Temple and Schur bounds for Cu₃Ni₂ as a centred tetrahedron

Sites 1, 4, 5 are Cu²⁺ (s = 1/2); sites 2, 3 are Ni²⁺ (s = 1). H = Σ J Sᵢ·Sⱼ over 10 bonds (model values, cm⁻¹):
J = 40 on 1–2, 1–3, 1–4, 2–4, 3–4, 3–5
J = 36 on 2–5
J = 30 on 1–5, 4–5
J = 8 on 2–3
Bound E(S), the lowest energy of total spin S, and find the ground state's spin.

Bounds are rounded outwards (lower ones down, upper ones up), and the squared elements w and the terms of Schur's sum are rounded up. Errors and differences come from the printed numbers.

With S(…) summing spins, H is H₀ = 40 S₁·S₄ + 30 S(1,4)·S₅ + 8 S₂·S₃ + 40 S(1,4,5)·S(2,3) plus V = −4 S₂·S₅. If S(1,4), S(1,4,5) and S(2,3) have spins a, b and c, H₀ has Kambe's levels ε = 5 a(a+1) − 5 b(b+1) − 16 c(c+1) + 20 S(S+1) − 57.25. Also −4 S₂·S₅ ≥ −4×1×(1/2) = −2.

By Weyl, a sector's nth level is at least its nth ε − 2; ρ is this bound for n = 2. Its first Kambe state has ⟨H⟩ = η ≥ E, where each bond of V adds J × projection factors × the dot product of the groups it joins. V's squared elements w to other states follow from 6j symbols, and only nonzero ones are listed. Temple gives E ≥ η − Σw/(ρ − η) if η < ρ. The Schur complement gives E ≥ L if L < ρ and Σ w/(ε − 2 − L) ≤ η − L.

S = 1/2, 6 multiplets: (a, b, c) = (1, 3/2, 2) at ε = −147, (1, 3/2, 1) at −83, (0, 1/2, 1) at −78, (1, 1/2, 1) at −68, …
  η = −147 − 4×(1/2)×(1/3)×(−9/2) = −144, and ρ = −85.
  To (1, 3/2, 1) at −83: w = 4²×5/144 < 0.555556
  To (1, 1/2, 1) at −68: w = 4²×5/18 < 4.44445
  Temple: E ≥ −144 − 5.000006/59 ≥ −144.0848.
  Schur: L = −144.06941 works, as 0.555556/59.06941 + 4.44445/74.06941 ≤ 0.0094052 + 0.0600039 = 0.0694091 ≤ 0.06941.

S = 3/2, 7 multiplets: (a, b, c) = (1, 3/2, 2) at ε = −87, (0, 1/2, 2) at −82, (1, 1/2, 2) at −72, (1, 3/2, 1) at −23, …
  η = −87 − 4×(1/2)×(1/3)×(−3) = −85, and ρ = −84.
  To (1, 1/2, 2) at −72: w = 4²×1/4 = 4
  To (1, 3/2, 1) at −23: w = 4²×1/9 < 1.7778
  To (1, 1/2, 1) at −8: w = 4²×5/36 < 2.2223
  Temple: E ≥ −85 − 8.0001/1 ≥ −93.0001, worse than Weyl's −89.
  Schur: L = −85.4095 works, as 4/11.4095 + 1.7778/60.4095 + 2.2223/75.4095 ≤ 0.350586 + 0.02943 + 0.02947 = 0.409486 ≤ 0.4095.

Diagonalization certifies −144.068439 ≤ E(1/2) ≤ −144.068438. Errors from that upper end, relative to η − E ≈ −144 + 144.068438 = 0.068438, with Schur and Ritz keeping the lowest Kambe states exactly:
  Weyl: ≥ −149 (7206%)
  Temple: ≥ −144.0848 (24%)
  1 state: ≥ −144.06941 (1.4%), ≤ −144 (100%)
  2 to 3 states: ≥ −144.0696 (1.7%), ≤ −144.0088 (87%)
  5 states: ≥ −144.068439 (<0.01%), ≤ −144.068438 (<0.01%)
Schur's bound holds at every size, but need not rise with it.
Second-order perturbation theory, −144 − 0.555556/64 − 4.44445/79 ≈ −144.0649, is too high by 5.2% of η − E.

For other spins Weyl gives E(5/2) ≥ 11 from (1, 3/2, 2), E(7/2) ≥ 151 from (1, 3/2, 2). So S = 1/2 is lowest, by between −85.4095 + 144.068438 = 58.658938 and −85 + 144.068439 = 59.068439 cm⁻¹.